A two-dimensional donor in a disc with a magnetic field and a Robin wall: local-energy bounds

In effective atomic units, H = ½(−i∇ + A)² − 1/r acts in the 2D continuum region r < 2, with ∂ψ/∂r = −2ψ at r = 2. The vector potential A_φ = r describes a uniform field B = 2. States go as e^(imφ). Bound E, the lowest level with m = −1, from both sides. Levels are counted within that sector.

Bounds are rounded outwards (lower ones down, upper ones up). Gaps come from the printed numbers.

Here ½(m/r + A_φ)² = 0.5/r² − 1 + ½r².

Put r = 2x and write the radial function as r f(x). On 0 < x < 1,
  Hf = [−x f″ − 3f′ − (4 + 8x − 16x³)f]/(8x).
The boundary condition is f′(1) = −5f(1). If f > 0 inside, E lies between the extremes of the local energy e = Hf/f (Barta). For e to stay finite, f needs f′(0) = −(4/3)f(0) (the cusp).

For f = a₀ + a₁x + a₂x² that means 4a₀ + 3a₁ = 0 and 5a₀ + 6a₁ + 7a₂ = 0, so f = 21 − 28x + 9x². Then e = (−32 + 47x + 66x² − 112x³ + 36x⁴)/(42 − 56x + 18x²), which is least at x = 0 and greatest at x = 1, so −16/21 ≤ E ≤ 1.25.

Degree 3 allows:
  f = 27 − 36x + 7x² + 4x³,
  f′ = −36 + 14x + 12x²,
  f″ = 14 + 24x,
  8x·Hf = −128x + 200x² + 360x³ − 608x⁴ + 112x⁵ + 64x⁶,
  e = (−16 + 25x + 45x² − 76x³ + 14x⁴ + 8x⁵)/(27 − 36x + 7x² + 4x³).
Expand both polynomials in x^j(1 − x)^(5 − j):
j | numerator | denominator | ratio
0 | −16 | 27 | −0.59
1 | −55 | 99 | −0.56
2 | −15 | 133 | −0.11
3 | 49 | 79 | 0.62
4 | 17 | 20 | 0.85
5 | 0 | 2 | 0.00
The denominators are positive, so f has no other zero and e is a weighted mean of the ratios. Rows 0 and 4, rounded outwards, prove −0.60 ≤ E ≤ 0.85. Subdivision sharpens that to −0.60 ≤ E ≤ 0.50, with e least at x = 0.

Degree 7 does better:
  f = 57 − 76x − 22x² + 46x³ + 56x⁴ − 100x⁵ + 51x⁶ − 9x⁷,
  f′ = −76 − 44x + 138x² + 224x³ − 500x⁴ + 306x⁵ − 63x⁶,
  f″ = −44 + 276x + 672x² − 2000x³ + 1530x⁴ − 378x⁵,
  8x·Hf = 24x + 6x² − 440x³ + 1692x⁴ − 2848x⁵ + 1899x⁶ + 524x⁷ − 1528x⁸ + 816x⁹ − 144x¹⁰,
  e = (24 + 6x − 440x² + 1692x³ − 2848x⁴ + 1899x⁵ + 524x⁶ − 1528x⁷ + 816x⁸ − 144x⁹)/(456 − 608x − 176x² + 368x³ + 448x⁴ − 800x⁵ + 408x⁶ − 72x⁷).
Expand both polynomials in x^j(1 − x)^(9 − j):
j | numerator | denominator | ratio
0 | 24 | 456 | 0.0526
1 | 222 | 3496 | 0.0635
2 | 472 | 11376 | 0.0415
3 | 796 | 20416 | 0.0390
4 | 1424 | 22368 | 0.0637
5 | 1083 | 15696 | 0.0690
6 | 432 | 7144 | 0.0605
7 | 130 | 2048 | 0.0635
8 | 24 | 336 | 0.0714
9 | 1 | 24 | 0.0417
Rows 3 and 8, rounded outwards, prove 0.0389 ≤ E ≤ 0.0715. Subdivision sharpens that to 0.0416 ≤ E ≤ 0.0636, with e least at x = 1.

The next level in the sector is Δ ≈ 3.05 higher. Polynomials fitted to flatten e about a numerical solution's energy, checked exactly, give:
degree | lower | upper | gap/Δ | seconds
4 | −0.02 | 0.13 | 0.049 | 0.008
6 | 0.046 | 0.066 | 0.0066 | 0.01
8 | 0.05626 | 0.05717 | 3.0e-4 | 0.01
10 | 0.056711 | 0.056744 | 1.1e-5 | 0.02
13 | 0.056727531 | 0.056727580 | 1.6e-8 | 0.03

At E ≈ 0.05673 the eigenfunction's series begins 1 − 1.33x − 0.390x² + 0.855x³ + 0.661x⁴ − 0.892x⁵, and f/57 begins 1 − 1.33x − 0.386x² + 0.807x³ + 0.982x⁴ − 1.75x⁵. The printed f of degree 7 has ⟨r⟩ ≈ 1.102, against 1.101 for the eigenfunction (both uncertified). Its bounds are 0.0072 Δ apart, while its mean energy is only 1.8e-6 Δ above E (from unrounded values).

Local-energy bounds on the same level with ∂ψ/∂r = −σψ at r = 2:
σ | lower | upper
0 | −0.2905 | −0.2904
0.5 | −0.1473 | −0.1472
5 | 0.1845 | 0.1846
∞ (ψ = 0) | 0.3247 | 0.3248
The level crosses zero between σ = 0.5 and 5.